A Delsarte–Yudin test of an extended cyclic code of length 14 and dimension 4 over GF(3) as a ground state of exp(−2r)/r on S²⁷

N = 81 classical particles lie on the unit sphere in ℝ²⁸, and r is the chord between two. The energy E sums exp(−2r)/r over all 3240 pairs, and E₀ is its minimum. The candidate is the sequences of length 13 over GF(3) that obey the linear recurrence with characteristic polynomial z⁴ + z³ + 1, each followed by its sum, with each symbol replaced by a vertex of an equilateral triangle centred at 0 and the whole vector normalized.

Bounds are rounded outwards (lower ones down, upper ones up). Unlike other decimals, differences from a bound (also as percentages) use its printed value.

Words that differ in w places have the inner product 1 − (3/28)w. The code is linear, and listing it gives each word's partners as 26 at w = 8, 26 at w = 9, 26 at w = 11, 2 at w = 14.

Write exp(−2r)/r as f(t), with t = x·y = 1 − r²/2. The zonal polynomials of S²⁷ are P₁ = t, P₂ = (28t² − 1)/27, P₃ = (10t³ − t)/9, P₄ = (320t⁴ − 60t² + 1)/261, … Decimals are calculated from unrounded values, and then rounded.
t | partners n | f | P₂ | P₃ | P₄
−1/2 | 2 | 0.0180717 | 2/9 | −1/12 | 2/87
−5/28 | 26 | 0.0302178 | −1/252 | 445/32928 | −941/417774
1/28 | 26 | 0.0447864 | −1/28 | −43/10976 | 17/4802
1/7 | 26 | 0.0556812 | −1/63 | −13/1029 | −73/208887
So E/N = ½ Σ n f = 1.71698. The candidate's structure factors S_k = 1 + Σ n P_k are S₁ = 0, S₂ = 0, S₃ = 1035/1372, S₄ = 1521/1421, so it's a 2-design. Any configuration's S_k are sums of squares, and for h = Σ c_k P_k,
2E/N = 81c₀ − h(1) + Σ n (f − h) + Σ_(k≥1) c_k S_k.
A bound needs h ≤ f and c₁, c₂, … ≥ 0.

Interpolating f at its own −1/2, −1/2, −5/28, −5/28, 1/28, 1/28, 1/7, 1/7 gives Newton coefficients 0.0180717, 0.0268913, 0.0339007, 0.0338688, 0.0376887, 0.0397042, 0.0457903, 0.0521398, and h = 0.045899 + 0.0931479 P₁ + 0.123153 P₂ + 0.135375 P₃ + 0.129623 P₄ + 0.105177 P₅ + 0.0653047 P₆ + 0.0272099 P₇. It proves E₀/N ≥ 1.4964, and misses the candidate by (c₃S₃ + c₄S₄ + c₅S₅ + c₆S₆ + c₇S₇)/2 ≈ 0.221.

In an ideal 3-design, the 80 partners would have Σt = −1, Σt² = 53/28, Σt³ = −1. Gauss quadrature puts them at the roots of 1456t² + 756t − 25, that is at −0.5504, 0.0312, with weights 6.01, 73.99. Let h touch f nearby. The divided differences of f at −1/2, −1/2, 0, 0 are
order 0: 0.0180717, 0.0180717, 0.0417941, 0.0417941
order 1: 0.0268913, 0.0474447, 0.0800028
order 2: 0.0411069, 0.0651161
order 3: 0.0480185
Newton's products expand as
t + 1/2 = 1/2 + P₁
(t + 1/2)² = 2/7 + P₁ + (27/28) P₂
(t + 1/2)²t = 1/28 + (7/20) P₁ + (27/28) P₂ + (9/10) P₃
So h = 0.0449771 + 0.0848046 P₁ + 0.0859423 P₂ + 0.0432166 P₃. The slack f − h = (t + 1/2)²t² f⁽⁴⁾(ξ)/24 is nonnegative, like every derivative of f. Hence E₀/N ≥ (81c₀ − h(1))/2 ≈ (81 × 0.0449771 − 0.258941)/2, and
1.6921 ≤ E₀/N ≤ 1.7170.

These bounds differ by 0.0249, which is 21% of the 0.120 saved over random positions. Of the slack, 7.4% comes from t = −5/28, 1.0% from t = 1/28, 26.1% from t = 1/7 and 65.5% from S₃. The candidate is not a ground state: numerical descent reaches a verified E/N ≤ 1.6999, which is below the candidate's E/N by 0.0171, or 69% of the gap. So 1.6921 ≤ E₀/N ≤ 1.6999.

Lower degrees give 1.632 (degree 1, contacts at −0.013) and 1.676 (degree 2, contacts at −1, 0.011).